Testing a 2-RDM bound against second-order perturbation theory: 6 electrons in 6 orbitals of the molecule C=C=BSCC

The molecule C₄H₇BS (SMILES C=C=BSCC, with its heavy atoms numbered from the left). Bond lengths in Å: C1–C2 1.31. We keep 6 electrons in 6 delocalized RHF/6-31G orbitals, named by their main parts, and freeze the other 46. Filled in the mean field: 1 = σ(C1–C2), 2 = p(S) + π(C1–C2), 3 = p(S) − π(C1–C2). Empty: 4 = p(B) − π*(C1–C2), 5 = p(B) + π*(C1–C2), 6 = σ*(C1–C2).

H = Σ h_pq E_pq + ½ Σ (pq|rs)(E_pq E_rs − δ_qr E_ps), where E_pq = a_p†a_q + b_p†b_q, and a and b annihilate up and down electrons. Our bounds are for this finite model, defined by these rounded integrals, with h_pq = h_qp, (pq|rs) = (qp|rs) = (rs|pq) and all others zero. Repulsion integrals under 12 were replaced by their mean field. All energies are in millihartree.
h11 = −2904, h22 = −1688, h33 = −1832, h44 = −1607, h55 = −1576, h66 = −1569, h16 = 39, h23 = 302, h24 = −52, h25 = 87, h34 = −83, h35 = −129, h45 = 255
(11|11) = 756, (11|22) = 268, (11|33) = 378, (11|44) = 350, (11|55) = 439, (11|66) = 694, (22|22) = 308, (22|33) = 283, (22|44) = 277, (22|55) = 289, (22|66) = 266, (33|33) = 310, (33|44) = 291, (33|55) = 323, (33|66) = 372, (44|44) = 349, (44|55) = 355, (44|66) = 358, (55|55) = 424, (55|66) = 447, (66|66) = 689
(12|12) = 19, (13|13) = 42, (14|14) = 13, (15|15) = 23, (16|16) = 146, (23|23) = 128, (24|24) = 56, (25|25) = 40, (34|34) = 60, (35|35) = 62, (36|36) = 18, (45|45) = 106, (46|46) = 16, (56|56) = 35
(11|23) = −167, (11|25) = −30, (11|34) = 70, (11|35) = 51, (11|45) = −127, (22|16) = −19, (22|23) = 38, (22|25) = −16, (22|34) = −30, (22|35) = 12, (22|45) = 26, (33|23) = −35, (33|25) = −20, (33|35) = 15, (33|45) = −41, (44|23) = −49, (44|24) = 29, (44|25) = 20, (44|34) = 19, (55|16) = −48, (55|23) = −88, (55|24) = 45, (55|25) = −18, (55|35) = 62, (55|45) = −29, (66|23) = −162, (66|25) = −26, (66|34) = 70, (66|35) = 46, (66|45) = −132
(12|13) = −29, (12|46) = −14, (12|56) = 24, (13|14) = 13, (13|15) = 13, (13|46) = 22, (13|56) = −34, (14|36) = 12, (15|26) = 13, (15|36) = −19, (15|56) = −17, (16|24) = −42, (16|25) = 44, (16|34) = 54, (16|35) = −69, (16|45) = −25, (23|24) = −17, (23|34) = −52, (23|35) = −29, (23|45) = 76, (24|34) = −25, (24|35) = 41, (24|45) = 40, (25|34) = 27, (25|35) = −32, (25|45) = 16, (26|36) = −13, (34|35) = −31, (34|45) = −52, (46|56) = −19

To see why a bound on the energy E of the lowest singlet is loose, we weaken the correlation. Let F = Σ ε_p n_p, where ε is the diagonal of the Fock matrix, and replace H by F + λ(H − F). Does the bound get the energy right to second order in λ, and which conditions make it do so? The variational 2-RDM (two-electron reduced density matrix) lower bound, or bootstrap, is a semidefinite program. Its unknowns are the one- and two-body moments (expectation values), and it minimizes ⟨H⟩ under conditions that the true state meets. The moments that it finds, the minimizer, need not be those of any state. They can be taken real, and averaged over spin rotations and the changes of orbitals' signs that leave H unchanged. We start with the sum rules ⟨N⟩ = 6, ⟨E_pq N⟩ = 6⟨E_pq⟩ and ⟨S²⟩ = 0, and with ⟨O†O⟩ ≥ 0 for every O that removes two electrons (the P condition), adds two (Q) or moves one (G). At each step we try further conditions, shortlist them by their results, and from that list keep the cheapest that gains at least half as much as the best, as λ → 0 when we aim at weak coupling and otherwise at λ = 1. But if we aim at weak coupling and some get the second order right, we keep the cheapest of those.

For orbital 1, say, α1 = a1†a1, β1 = b1†b1, α1′ = 1 − α1, n1 = E11, m1 = 2 − n1, S1 is its spin, and z1 and s1 project on zero and single occupation. A configuration lists the number of electrons in each orbital. The upper bound comes from a trial state, here the lowest singlet eigenvector, at −8190.653. Its main configurations, with their weights rounded down, are 222000 94.7%, 220200 1.1%, 211110 0.89%, 220110 0.56%, 202200 0.54%, 211200 0.39%. Numbers are computed in floating point unless they are called proved. Proved bounds are rounded outwards. Unproved energies and gains can be off by 1 in their last digit, as we round them so that they add up. Working uses the printed numbers, an expectation value given without working uses the unrounded moments, and a 0 may be a small number rounded.

The ε_p = h_pp + Σ_i [2(pp|ii) − (pi|pi)], summed over filled i, are −917, −425, −370, 100, 401 and 931. The mean-field determinant has ⟨H⟩ = −8136.
Second-order perturbation theory lowers the energy by λ² times the sum over excitations of a squared matrix element divided by the rise in F. That is 4(19² − (−19)·(−69) + 69²)/2619 ≈ 5.82 for 13→56, 146²/3696 ≈ 5.77 for 11→66, 4(12² − 12·54 + 54²)/2318 ≈ 4.16 for 13→46, 4(41² − 41·27 + 27²)/1296 ≈ 4.02 for 23→45, 60²/940 ≈ 3.83 for 33→44, 56²/1050 ≈ 2.99 for 22→44, 4·42²/2373 ≈ 2.97 for 12→46, 62²/1542 ≈ 2.49 for 33→55 and 7.89 for the rest, which add up to 39.94.

At λ = 1, ½ and ¼, the lowest singlet's energy less the determinant's, divided by λ², is −54.653, −45.704 and −42.569. The gaps that P, Q and G leave, divided by λ², are 3.356, 1.760 and 1.406. Their limit as λ → 0 comes from another semidefinite program, for the first- and second-order changes in the moments, and is 1.240. It isn't zero, so P, Q and G get even the second-order energy wrong.

Step 1. We aim at weak coupling, and look at λ = ¼, with the lowest eigenvector there as the trial state. We show a few of the moments, rounded, in units of 10⁻⁶. We mostly pick ones that differ a lot from the trial state's, or that a test below depends on.
moment | meaning | trial state | minimizer
z1 | σ(C1–C2) empty | 116 | 137
n5n6 | electrons in orbital 5 times electrons in σ*(C1–C2) | 208 | 488
S1·S5 | spin correlation of σ(C1–C2) and orbital 5 | 42 | 88
S2·S3 | spin correlation of orbital 2 and orbital 3 | −279 | −207
E43² | a pair from orbital 3 to orbital 4 | −35132 | −39062
E21E65 | electrons from σ(C1–C2) to orbital 2 and from orbital 5 to σ*(C1–C2) | −367 | −456
E51E63 | electrons from σ(C1–C2) to orbital 5 and from orbital 3 to σ*(C1–C2) | −5422 | −2539
Against the trial state, the minimizer changes the terms of H that move no electrons by +0.092. Among the others, it saves most on moving two electrons from σ(C1–C2) and orbital 3 to orbital 5 and σ*(C1–C2) (−0.089), then a pair from orbital 3 to orbital 4 (−0.059), then a pair from orbital 2 to orbital 5 (−0.043).
With K = n4 + n5 + n6 electrons excited, ⟨K(K − 1)⟩/⟨K⟩ would be 1 for double excitations alone. It is 1.00 in the trial state and 1.37 in the minimizer, whose excitations come in larger bunches.

To leading order, a double excitation's probability is the square of its amplitude, the moment that moves two electrons from given filled to given empty spin orbitals. So the sum of those squares, divided by half the number of excited electrons, should be at most 1 to that order. It is 0.998 in the trial state and 1.057 in the minimizer, which gets more amplitude than it pays for in excited electrons.

To find the numbered tests, we scan thousands of simple inequalities at the minimizer, and pick a few that it breaks, favouring short ones with a large estimated gain.

Erdahl's T2 condition is ⟨O†O + OO†⟩ ≥ 0 for any sum O of products of a creator followed by two annihilators. The three-body terms cancel.
(1) This tests the amplitude for moving two electrons from σ(C1–C2) and orbital 5 to orbital 2 and σ*(C1–C2) with the T2 operators u = b1†a1a6, v = b2†a1a5 and w = b3†a3a6, writing (u,v) for ⟨u†v + vu†⟩.
(u,u) = ⟨α1β1′α6 + α1′β1α6′⟩ = ⟨α1′ − α1′β1′ − α1′α6 + β1′α6⟩ = 323 − 137 − 320 + 141 = 7
(v,v) = ⟨α1β2′α5 + α1′β2α5′⟩ = ⟨α1′ − α1′β2′ − α1′α5 + β2′α5⟩ = 323 − 80 − 83 + 217 = 377
(w,w) = ⟨α3β3′α6 + α3′β3α6′⟩ = ⟨α3′ − α3′β3′ − α3′α6 + β3′α6⟩ = 913 − 634 − 86 + 151 = 344
(u,v) = ⟨−a6†b2†b1a5⟩ = 80
(u,w) = ⟨−a1†b3†b1a3⟩ = −63
(v,w) = 0
For O = 6u − v + w, (O,O) = 36(7) + 377 + 344 − 12(80) + 12(−63) − 2(0) = −743, which is impossible. The trial state gives 230. Mixing in 743/973 ≈ 76% of the trial state would repair it, so alone it can close at most that much of the gap.

(2) W = S1·S6 − S1·S5 vanishes unless σ(C1–C2) has an unpaired electron. If only orbital 6 has one too, W ≥ −¾, and if only 5 has, W ≥ −¼. If both have, W is 0 in the quartet and ±½√3 in the doublets. So, rounding down, W ≥ −⅞ s1.
⟨⅞ s1 + S1·S6 − S1·S5⟩ = ⅞(374) + (−268) − 88 = −28.75, which is impossible. The trial state gives 35.

T1 is like T2, but for products of three annihilators. T2′ extends T2 by letting each of its two squares add its own single annihilators, on any of the same orbitals, to O. Braces limit O to some orbitals. Three sets in braces give the orbitals for each of O's three factors. Doublet or quartet limits O to that spin.
A condition's cost is its number of Lagrange multipliers: one for an equation or inequality, and r(r + 1)/2 for each spin block with r rows, which makes 2034 for P, Q and G.
Several candidates are chosen in advance, with each factor on all the filled or all the empty orbitals. They include two blocks of T2′ that we already expect, together, to get the second order right. To search for good orbitals for another condition, we estimate the gains of many choices at the λ that we look at, solve with up to three of the most promising, and list the best at that λ. Other candidates may just take the orbitals of a numbered test. In all we solve with 20 conditions, and list 12.
condition | cost | gap/λ² at 1 | at ½ | at ¼ | as λ → 0
(1) alone | 1 | 3.306 | 1.708 | 1.366 | 1.206
(2) for every choice of orbitals | 120 | 3.336 | 1.739 | 1.387 | 1.216
quartet T2 on {2,3,4,5} | 300 | 2.431 | 1.105 | 0.831 | 0.704
T1 on {1,2,3}{1,2,3}{4,5,6} | 423 | 2.569 | 1.144 | 0.791 | 0.640
T1 on {1,2,3}{4,5,6}{4,5,6} | 423 | 2.624 | 1.137 | 0.813 | 0.676
T2 on {4,5,6}†{1,2,3}{1,2,3} | 423 | 3.356 | 1.760 | 1.406 | 1.240
T2′ on {1,2,3}†{4,5,6}{4,5,6} | 825 | 2.722 | 1.108 | 0.695 | 0.475
T2′ on {4,5,6}†{1,2,3}{1,2,3} | 825 | 2.407 | 0.958 | 0.565 | 0.355
T2′ on {2,4,5}†{2,3}{3,4,5} | 981 | 2.761 | 1.310 | 1.023 | 0.903
T1 on {2,3,4}{1,4,5,6}{1,4,5,6} | 1110 | 2.423 | 1.152 | 0.850 | 0.719
T2′ on {1,2,3}†{4,5,6}{4,5,6} plus T2′ on {4,5,6}†{1,2,3}{1,2,3} | 1650 | 1.999 | 0.617 | 0.247 | 0.000
doublet T1 | 2485 | 0.726 | 0.257 | 0.159 | 0.128
The cheapest that gets the second order right, to these digits, is T2′ on {1,2,3}†{4,5,6}{4,5,6} plus T2′ on {4,5,6}†{1,2,3}{1,2,3}. We keep T2′ on {1,2,3}†{4,5,6}{4,5,6} plus T2′ on {4,5,6}†{1,2,3}{1,2,3}.

Step 2. We aim at full strength, and look at λ = 1. The unit is now 10⁻⁵.
moment | meaning | trial state | minimizer
m1m3 | holes in σ(C1–C2) times holes in orbital 3 | 562 | 866
m1n6 | holes in σ(C1–C2) times electrons in σ*(C1–C2) | 1804 | 2095
m3n4 | holes in orbital 3 times electrons in orbital 4 | 7767 | 8966
S3·S4 | spin correlation of orbital 3 and orbital 4 | −51 | 79
E43² | a pair from orbital 3 to orbital 4 | −20831 | −22411
Against the trial state, the minimizer changes the terms of H that move no electrons by +3.86. Among the others, it saves most on moving a pair from orbital 3 to orbital 4 (−0.95), then a pair from σ(C1–C2) to σ*(C1–C2) (−0.62), then two electrons from σ(C1–C2) and orbital 3 to orbital 5 and σ*(C1–C2) (−0.61).
⟨K(K − 1)⟩/⟨K⟩ is 1.27, against 1.02 in the trial state.

(3) This tests the amplitude for moving two electrons from orbitals 3 and 5 to σ(C1–C2) and σ*(C1–C2) with the T2 operators u = b3†a1a6, v = b1†a1a3 and w = b1†a1a5.
(u,u) = ⟨α1β3′α6 + α1′β3α6′⟩ = ⟨α1′ − α1′β3′ − α1′α6 + β3′α6⟩ = 701 − 296 − 663 + 225 = −33, which is already impossible
(v,v) = ⟨α1β1′α3 + α1′β1α3′⟩ = ⟨β1′ − α1′β1′ + α1′α3′ − β1′α3′⟩ = 701 − 385 + 137 − 296 = 157
(w,w) = ⟨α1β1′α5 + α1′β1α5′⟩ = ⟨α1′ − α1′β1′ − α1′α5 + β1′α5⟩ = 701 − 385 − 223 + 293 = 386
(u,v) = ⟨−a6†b1†b3a3⟩ = 58
(u,w) = ⟨−a6†b1†b3a5⟩ = −94
(v,w) = ⟨−a5†a3α1′ + a5†a3β1′⟩ = −(−29) + 4 = 33
For O = 4u − v + w, (O,O) = 16(−33) + 157 + 386 − 8(58) + 8(−94) − 2(33) = −1267, which is impossible. The trial state gives 593. So alone it can close at most 1267/1860 ≈ 68% of the gap.

(4) X = α6 + β6 − β1′ takes integer values, so X(X − 1) ≥ 0.
⟨½X(X − 1)⟩ = ⟨β1′ − β1′α6 − β1′β6 + α6β6⟩ = 701 − 384 − 663 + 322 = −24, which is impossible. The trial state gives 22.9.

We can ask that a few orbitals have a positive reduced density matrix, with only the electron numbers and spins that the other orbitals can complete. Its higher moments are new unknowns, shared with any other condition on those orbitals. Three-positivity is ⟨O†O⟩ ≥ 0 for every O with terms of degree one and three, with the three-body moments as new unknowns.
We solve with 11 conditions, and list 6.
condition | cost | gap/λ² at 1 | at ½ | at ¼ | as λ → 0
(3) alone | 1 | 1.976 | 0.608 | 0.244 | 0.000
density matrix of {1,6} | 15 | 1.993 | 0.614 | 0.246 | 0.000
T2 on {2,4,5} | 423 | 1.918 | 0.597 | 0.242 | 0.000
density matrix of {2,3,4,5} | 860 | 1.191 | 0.314 | 0.117 | 0.000
three-positivity on {2,4,5} | 1094 | 1.881 | 0.548 | 0.212 | 0.000
T2 on {4,5,6}†{1,2,3}{4,5,6} | 1863 | 1.789 | 0.468 | 0.172 | 0.000
We keep the density matrix of {2,3,4,5}.

Step 3. We aim at full strength, and look at λ = 1.
moment | meaning | trial state | minimizer
m1m2 | holes in σ(C1–C2) times holes in orbital 2 | 280 | 635
m1n6 | holes in σ(C1–C2) times electrons in σ*(C1–C2) | 1804 | 2066
n5n6 | electrons in orbital 5 times electrons in σ*(C1–C2) | 444 | 846
E61² | a pair from σ(C1–C2) to σ*(C1–C2) | −10238 | −10682
E21E41 | electrons from σ(C1–C2) to orbital 2 and from σ(C1–C2) to orbital 4 | 15 | 261
Against the trial state, the minimizer changes the terms of H that move no electrons by +2.82. Among the others, it saves most on moving a pair from σ(C1–C2) to σ*(C1–C2) (−0.65), then two electrons from orbitals 2 and 3 to orbitals 4 and 5 (−0.41), then an electron from orbital 2 to orbital 3 (−0.32).
⟨K(K − 1)⟩/⟨K⟩ is 1.18, against 1.02 in the trial state.

(5) This tests the amplitude for moving two electrons from σ(C1–C2) to orbitals 2 and 4 with the T1 operators u = a1b1a6, v = a2b4a6 and w = b2a4a6.
(u,u) = ⟨α1β1α6 + α1′β1′α6′⟩ = ⟨α6 + α1′β1′ − α1′α6 − β1′α6⟩ = 683 + 361 − 658 − 375 = 11
(v,v) = ⟨α2β4α6 + α2′β4′α6′⟩ = ⟨α2′ − α2′β4 − α2′α6 + β4α6⟩ = 1632 − 994 − 151 + 199 = 686
(w,w) = ⟨β2α4α6 + β2′α4′α6′⟩ = ⟨β2′ − β2′α4 − β2′α6 + α4α6⟩ = 1632 − 994 − 166 + 132 = 604
(u,v) = ⟨a2†b4†b1a1⟩ = 131
(u,w) = ⟨−a4†b2†b1a1⟩ = −131
(v,w) = ⟨−a2†b4†b2a4⟩ = −200
For O = 7u − v + w, (O,O) = 49(11) + 686 + 604 − 14(131) + 14(−131) − 2(−200) = −1439, which is impossible. The trial state gives 2628. So alone it can close at most 1439/4067 ≈ 35% of the gap.

We solve with 8 conditions, and list 6.
condition | cost | gap/λ² at 1 | at ½ | at ¼ | as λ → 0
(5) alone | 1 | 1.180 | 0.313 | 0.117 | 0.000
T1 on {1,2,3}{1,2,3}{4,5,6} | 423 | 1.039 | 0.259 | 0.093 | 0.000
density matrix of {1,4,5,6} | 860 | 0.977 | 0.245 | 0.089 | 0.000
T2 on {1,2,3}†{1,2,3}{4,5,6} | 1863 | 1.001 | 0.247 | 0.091 | 0.000
all of T1 | 2695 | 0.514 | 0.122 | 0.035 | 0.000
quartet T2 on {1,3,4,5,6}†{1,3,4,5,6}{2,3,4,5,6} | 2850 | 0.684 | 0.161 | 0.051 | 0.000
We keep all of T1.

In one more step we find no promising test that differs much from the earlier ones. We solve with 4 conditions, but the one that we would keep narrows the gap at λ = 1 by only 2%. We stop without it.

At λ = 1 the gap is now 0.514, and the error in the second-order energy has gone from 1.240 to 0.000. Leaving out each addition in turn would lose 0.096, 0.059 and 0.677 at λ = 1. For comparison, P, Q and G would leave 0.698 with all of T1 at a cost of 2695, or 0.061 with all of T2′ at a cost of 30201.

For the conditions that we kept, the Lagrange multipliers write H as a constant plus terms with nonnegative expectation values (a sum-of-squares certificate, too long to print). Rounding them and the trial state, checking in exact arithmetic and rounding the result outwards proves −8191.168 ≤ E ≤ −8190.652.
Evaluating the certificate in the trial state shows where the remaining gap is, rounded so as to add up: 0.036 in P, 0.006 in Q, 0.221 in G, 0.073 in T2′ on {1,2,3}†{4,5,6}{4,5,6} plus T2′ on {4,5,6}†{1,2,3}{1,2,3}, 0.027 in the density matrix of {2,3,4,5} and 0.151 in all of T1.